Charge transfer with three strictly correlated electrons on 6 sites of a square lattice

A finite lattice model has three electrons, at most one per site. The sites are A (0,0), B (1,0), C (2,0), D (5,0), E (5,1), F (5,2):

  A B C     D
            E
            F

The softened Coulomb pair energy 200/√(r² + 2) is rounded to w = 115, 82, 60, 58, 52, 47, 46, 43, 38, 38, 36 at squared distances r² = 1, 4, 9, 10, 13, 16, 17, 20, 25, 26, 29. For 0 ≤ x ≤ 0.8 the mean occupations are ρ = A x, B 0.6, C 1 − x, D 0.8 − x, E 0.5, F 0.1 + x. A plan is a mixture of configurations (lists of occupied sites) with these means, and V(x) is the least mean repulsion of any plan.

The pair energies are
    B   C  D   E   F
A 115  82 38  38  36
B     115 47  46  43
C         60  58  52
D            115  82
E                115

Lower bounds. For a potential u on the sites, let c be the least of repulsion minus summed u over the 20 configurations. Averaging over a plan gives V(x) ≥ c + Σ u_i ρ_i(x), a line of slope u_A + u_F − u_C − u_D. Each u below is optimal at the stated x, and a configuration that attains c is in brackets.
1. At x = 0, u = (0, 42, 67, 56, 53, 14) has c = 180 − 123 = 57 (ACD) and Σuρ = 164.9 − 109x, so V ≥ 221.9 − 109x.
2. At x = 0.8, u = (23, 38, 14, 0, 33, 28) has c = 199 − 94 = 105 (ABE) and Σuρ = 56.1 + 37x, so V ≥ 161.1 + 37x.
3. Lines 1 and 2 cross at x ≈ 0.42, where u = (18, 59, 38, 0, 32, 23) has c = 199 − 109 = 90 (ABE) and Σuρ = 91.7 + 3x, so V ≥ 181.7 + 3x.
4. Lines 1 and 3 cross at x ≈ 0.36, where u = (0, 41, 63, 25, 23, 14) has c = 180 − 88 = 92 (ACD) and Σuρ = 120.5 − 74x, so V ≥ 212.5 − 74x.
5. Lines 2 and 3 cross at x ≈ 0.61, where u = (19, 35, 14, 0, 32, 24) has c = 199 − 86 = 113 (ABE) and Σuρ = 53.4 + 29x, so V ≥ 166.4 + 29x.
6. Lines 1 and 4 cross at x ≈ 0.27, where u = (0, 41, 63, 52, 50, 14) has c = 180 − 115 = 65 (ACD) and Σuρ = 155.6 − 101x, so V ≥ 220.6 − 101x.
7. Lines 3 and 5 cross at x ≈ 0.59, where u = (19, 59, 38, 0, 32, 24) has c = 199 − 110 = 89 (ABE) and Σuρ = 91.8 + 5x, so V ≥ 180.8 + 5x.
8. Lines 2 and 5 cross at x ≈ 0.66, where u = (22, 38, 14, 0, 32, 27) has c = 199 − 92 = 107 (ABE) and Σuρ = 55.5 + 35x, so V ≥ 162.5 + 35x.
9. Lines 1 and 6 cross at x ≈ 0.16, where u = (0, 42, 64, 53, 50, 14) has c = 180 − 117 = 63 (ACD) and Σuρ = 158 − 103x, so V ≥ 221 − 103x.

Upper bounds. At both ends, and wherever the highest line changes, a plan attains it:
x = 0: 0.4 BCD + 0.3 CDE + 0.2 BCE + 0.1 CDF costs 0.4·222 + 0.3·233 + 0.2·219 + 0.1·194 = 221.9.
Lines 1 and 9, x = 0.9/6 = 0.15: 0.35 BCE + 0.25 CDF + 0.15 ACD + 0.15 BDE + 0.1 BCD costs 0.35·219 + 0.25·194 + 0.15·180 + 0.15·208 + 0.1·222 = 205.55.
Lines 9 and 6, x = 0.4/2 = 0.2: 0.4 BCE + 0.2 ACD + 0.2 CDF + 0.1 BDE + 0.1 BDF costs 0.4·219 + 0.2·180 + 0.2·194 + 0.1·208 + 0.1·172 = 200.4.
Lines 6 and 4, x = 8.1/27 = 0.3: 0.3 BCE + 0.3 BDF + 0.2 ACE + 0.1 ACD + 0.1 CDF costs 0.3·219 + 0.3·172 + 0.2·178 + 0.1·180 + 0.1·194 = 190.3.
Lines 4 and 3, x = 30.8/77 = 0.4: 0.4 ACE + 0.4 BDF + 0.1 BCE + 0.1 BCF costs 0.4·178 + 0.4·172 + 0.1·219 + 0.1·210 = 182.9.
Lines 3 and 7, x = 0.9/2 = 0.45: 0.4 ACE + 0.35 BDF + 0.15 BCF + 0.05 ABE + 0.05 BEF costs 0.4·178 + 0.35·172 + 0.15·210 + 0.05·199 + 0.05·204 = 183.05.
Lines 7 and 5, x = 14.4/24 = 0.6: 0.3 ACF + 0.2 ABE + 0.2 BDF + 0.2 BEF + 0.1 ACE costs 0.3·170 + 0.2·199 + 0.2·172 + 0.2·204 + 0.1·178 = 183.8.
Lines 5 and 8, x = 3.9/6 = 0.65: 0.35 ACF + 0.25 ABE + 0.25 BEF + 0.1 BDF + 0.05 ADF costs 0.35·170 + 0.25·199 + 0.25·204 + 0.1·172 + 0.05·156 = 185.25.
Lines 8 and 2, x = 1.4/2 = 0.7: 0.3 ACF + 0.3 BEF + 0.2 ABE + 0.1 ABF + 0.1 ADF costs 0.3·170 + 0.3·204 + 0.2·199 + 0.1·194 + 0.1·156 = 187.
x = 0.8: 0.3 ABF + 0.2 ACF + 0.2 AEF + 0.2 BEF + 0.1 ABE costs 0.3·194 + 0.2·170 + 0.2·189 + 0.2·204 + 0.1·199 = 190.7.
Mixing neighbouring plans attains it in between, so V is exact throughout. Its greatest sag below its end-to-end chord is 23.4, and relative to that the largest gap was 28% with 2 lines, 14% with 3, 3.6% with 4 or 5, 1.2% with 6 and 0.32% with 7 or 8.

At a kink two potentials are optimal, so their difference stops a combination of counts n from fluctuating:
x | slope | in every optimal plan
0.15 | −109 → −103 | n(ABF) = 1
0.2 | −103 → −101 | n(AEF) = 1
0.3 | −101 → −74 | n(DE) = 1
0.4 | −74 → 3 | 43n(AB) + 34n(EF) = 77
0.45 | 3 → 5 | n(AF) = 1
0.6 | 5 → 29 | n(BC) = 1
0.65 | 29 → 35 | n(ABF) = 2
0.7 | 35 → 37 | n(AEF) = 2
For any bias b between −74 and 3, V(x) − bx is least at x = 0.4.